Moment hierarchy for the spin-1/2 XXZ model on a bond-depleted body-centred cubic lattice, J = (1, 0.8, 0.2), Δ = 0.5

Spins 1/2 with Pauli matrices X, Y, Z sit on an infinite body-centred cubic lattice with 1/6 of its bonds removed. Its 3D cell has three sites (A, B1, B2), and B1(0,0,−1) is B1 shifted by (0,0,−1) cells. Each cell's ten bonds form three symmetry classes:
class 1, J₁ = 1: A–B1, A–B1(0,0,−1), A–B1(0,−1,−1), A–B2, A–B2(0,−1,0), A–B2(0,−1,−1) (making sheets)
class 2, J₂ = 0.8: B1–B2(1,0,0), B1–B2(1,−1,0), B1–B2(1,0,1) (making sheets)
class 3, J₃ = 0.2: A–A(1,0,0) (making chains)
H = Σ J (XᵢXⱼ + YᵢYⱼ + Δ ZᵢZⱼ) counts each bond once, with Δ = 0.5. Bound the ground-state energy per site, e.

Bounds and proved ranges are rounded outwards (lower ends down, upper ends up). Gaps and percentages come from the printed numbers.

Let t₁, t₂, t₃ be the means of ⟨XX + YY⟩ over each class and z₁, z₂, z₃ those of ⟨ZZ⟩ over each class. Then e = 2t₁ + 0.8 t₂ + (1/15)t₃ + z₁ + 0.4 z₂ + (1/30)z₃. Averaged over spin rotations about z, a bond has ⟨XX⟩ = ⟨YY⟩ = t/2. Squares give a first bound. Products are symmetrized, so that anticommuting strings cancel, and a string outside H is bounded by ±1.
Call A site 0 and B1, B2, B1(0,0,−1), B2(0,−1,0), B1(0,−1,−1), B2(0,−1,−1), A(1,0,0), A(−1,0,0) sites 1 to 8, with T₁ = X₀X₁+X₀X₂+X₀X₃+X₀X₄+X₀X₅+X₀X₆+Y₀Y₁+Y₀Y₂+Y₀Y₃+Y₀Y₄+Y₀Y₅+Y₀Y₆, T₂ = X₀X₇+X₀X₈+Y₀Y₇+Y₀Y₈, T₃ = Z₀Z₁+Z₀Z₂+Z₀Z₃+Z₀Z₄+Z₀Z₅+Z₀Z₆ and T₄ = Z₀Z₇+Z₀Z₈. For V = 10.2 + T₁ + 0.1 T₂ + 0.5 T₃ + 0.1 T₄,
  0 ≤ V² = 104.04 + 20.4 T₁ + 2.04 T₂ + 10.2 T₃ + 2.04 T₄ + T₁² + 0.2 T₁T₂ + T₁T₃ + 0.2 T₁T₄ + 0.01 T₂² + 0.1 T₂T₃ + 0.02 T₂T₄ + 0.25 T₃² + 0.1 T₃T₄ + 0.01 T₄².
On average T₁ = 6t₁, T₂ = 2t₃, T₃ = 6z₁, T₄ = 2z₃, T₁² ≤ 72 − 12z₁, T₁T₂ ≤ 24, T₁T₃ = −6t₁, T₁T₄ = 0, T₂² ≤ 8 − 4z₃, T₂T₃ = 0, T₂T₄ = −2t₃, T₃² ≤ 36, T₃T₄ ≤ 12 and T₄² ≤ 4, so 116.4 t₁ + 4.04 t₃ + 49.2 z₁ + 4.04 z₃ ≥ −191.16.
Call B1 site 0 and A, A(0,0,1), A(0,1,1), B2(1,0,0), B2(1,−1,0), B2(1,0,1) sites 1 to 6, with T₁ = X₀X₁+X₀X₂+X₀X₃+Y₀Y₁+Y₀Y₂+Y₀Y₃, T₂ = X₀X₄+X₀X₅+X₀X₆+Y₀Y₄+Y₀Y₅+Y₀Y₆, T₃ = Z₀Z₁+Z₀Z₂+Z₀Z₃ and T₄ = Z₀Z₄+Z₀Z₅+Z₀Z₆. For V = 9.2 + T₁ + 0.8 T₂ + 0.7 T₃ + 0.6 T₄,
  0 ≤ V² = 84.64 + 18.4 T₁ + 14.72 T₂ + 12.88 T₃ + 11.04 T₄ + T₁² + 1.6 T₁T₂ + 1.4 T₁T₃ + 1.2 T₁T₄ + 0.64 T₂² + 1.12 T₂T₃ + 0.96 T₂T₄ + 0.49 T₃² + 0.84 T₃T₄ + 0.36 T₄².
On average T₁ = 3t₁, T₂ = 3t₂, T₃ = 3z₁, T₄ = 3z₂, T₁² ≤ 18 − 6z₁, T₁T₂ ≤ 18, T₁T₃ = −3t₁, T₁T₄ = 0, T₂² ≤ 18 − 6z₂, T₂T₃ = 0, T₂T₄ = −3t₂, T₃² ≤ 9, T₃T₄ ≤ 9 and T₄² ≤ 9, so 51t₁ + 41.28 t₂ + 32.64 z₁ + 29.28 z₂ ≥ −158.17.
Multiplying by 0.0112 and 0.01366 and adding gives e ≥ −4.3016 + R, with the remainder R = −0.00034 t₁ + 0.23612 t₂ + 0.02142 t₃ + 0.0031 z₁ + 0.00004 z₂ − 0.01192 z₃ (rounded away from zero). Since t₁ ≤ 2, t₂ ≥ −2, t₃ ≥ −2, z₁ ≥ −1, z₂ ≥ −1 and z₃ ≤ 1, R ≥ −0.53082. So e ≥ −4.8325.

Any state bounds e from above. These repeat a unit along the given cell vectors, perhaps with commuting or disjoint gates on top, so that interval arithmetic can evaluate them on the infinite lattice.
optimized unit | repeated by | e ≤
six unentangled spins | (2,0,0) (0,1,0) (0,0,1) | −2.8666
six spins with 20 commuting gates exp(−iθSᶻSᶻ), one a bond, in local axes | (2,0,0) (0,1,0) (0,0,1) | −3.1577
one 16-site and one 8-site cluster | (2,1,0) (2,−1,0) (0,1,2) | −3.0317
one 16-site and one 8-site cluster joined by six 4-site gates | (2,1,0) (2,−1,0) (0,1,2) | −3.1206

The matrix ⟨P†Q⟩ over any list of operators is positive semidefinite in every state. A ground state averaged over symmetries keeps its energy, so entries can be equated under translations and 12 point operations, and many vanish or coincide by spin symmetries and time reversal. Optimizing over the remaining entries, or moments, is a semidefinite program, whose dual certificate is verified in interval arithmetic. Lists are centred on A and B1, with 1 included, and reach is the sum of an operator's sites' distances from the centre, in bonds. For example, with A, B1, A(1,0,0), B2 as sites 0 to 3, the matrix's real part includes
P \ Q | X₀ | X₁ | X₂ | iZ₀Y₂ | iZ₀Y₃
X₀ | 1 | (1/2)t₁ | (1/2)t₃ | (1/2)t₃ | (1/2)t₁
X₁ | (1/2)t₁ | 1 | ⟨X₁X₂⟩ | 0 | 0
X₂ | (1/2)t₃ | ⟨X₁X₂⟩ | 1 | −z₃ | 0
iZ₀Y₂ | (1/2)t₃ | 0 | −z₃ | 1 | ⟨Y₂Y₃⟩
iZ₀Y₃ | (1/2)t₁ | 0 | 0 | ⟨Y₂Y₃⟩ | 1

rung | operators added (how many at each centre) | moments | e ≥ | relative gap to −3.1577 | seconds
1 | X, Y, Z to reach 1 (27+21); H's own bond strings to reach 1 (24+18) | 22 | −3.6716 | 16% | <0.1
2 | X, Y, Z to reach 4 (567+537); H's own bond strings to reach 3 (156+126) | 1146 | −3.6716 | 16% | 4
3 | other Pauli strings on bonds to reach 1 (48+36) | 1146 | −3.2944 | 4.3% | 5
4 | other Pauli strings on bonds to reach 3 (312+252) | 1833 | −3.2845 | 4.0% | 10

Starting from rung 3's −3.2944, each group of operators is either dropped or extended by one shell:
operators | e ≥ if dropped | next reach (how many) | moments | e ≥ if extended
X, Y, Z | −3.6716 | not run | – | –
H's own bond strings | −3.2944 | not run | – | –
other Pauli strings on bonds | −3.6716 | 3 (312+252) | 1833 | −3.2845

Rung 4 raises the −4.8325 worked out above to −3.2845, with a separate certificate that isn't printed. So −3.2845 ≤ e ≤ −3.1577, which is 0.2911 to 0.4179 below the unentangled state's −2.8666. Quantum Monte Carlo on 1080 sites at temperature 1/10 gives an uncertified −3.1891 ± 0.0008, 75% of the way from the lower bound to the upper. Minimizing and maximizing a mean under rung 3 and e ≤ −3.1577 bounds it too.
symmetry-averaged mean | rung 4, uncertified | best trial state | proved range
t₁ | −1.077 | −1.046 | −1.119 to −0.938
t₂ | −1.057 | −1.029 | −1.156 to −0.816
t₃ | −0.899 | −0.905 | not run
z₁ | −0.167 | −0.136 | not run
z₂ | −0.144 | −0.116 | not run
z₃ | −0.038 | −0.021 | −0.321 to 0.256
XX on A–B1(−1,0,0) (2 steps) | 0.479 | not run | 0.305 to 0.583
XX on A–A(0,1,0) (2 steps) | 0.474 | not run | 0.281 to 0.610
XX on A–B1(0,1,0) (3 steps) | −0.468 | not run | −0.578 to −0.283
XX on A–A(1,1,0) (3 steps) | −0.453 | not run | not run
XX on A–B1(1,1,0) (4 steps) | 0.465 | not run | not run

At other values of Δ, rung 3 and a state with commuting gates, its repeating unit and angles chosen afresh for each row, give these bounds, beside some of the rung's uncertified means:
Δ | e ≥ | e ≤ | relative gap | z₁ | z₂ | z₃ | XX on A–B1(−1,0,0)
−0.1 | −3.0678 | −2.9754 | 3.1% | −0.12 | −0.11 | −0.02 | 0.50
0.1 | −3.1363 | −3.0274 | 3.6% | −0.13 | −0.11 | −0.03 | 0.50
0.3 | −3.2099 | −3.0884 | 3.9% | −0.15 | −0.13 | −0.03 | 0.49
0.7 | −3.3921 | −3.2346 | 4.9% | −0.20 | −0.17 | −0.05 | 0.46
0.9 | −3.5174 | −3.3185 | 6.0% | −0.29 | −0.27 | −0.14 | 0.43
1.3 | −4.2132 | −4.1235 | 2.2% | −0.84 | −0.84 | −0.79 | 0.07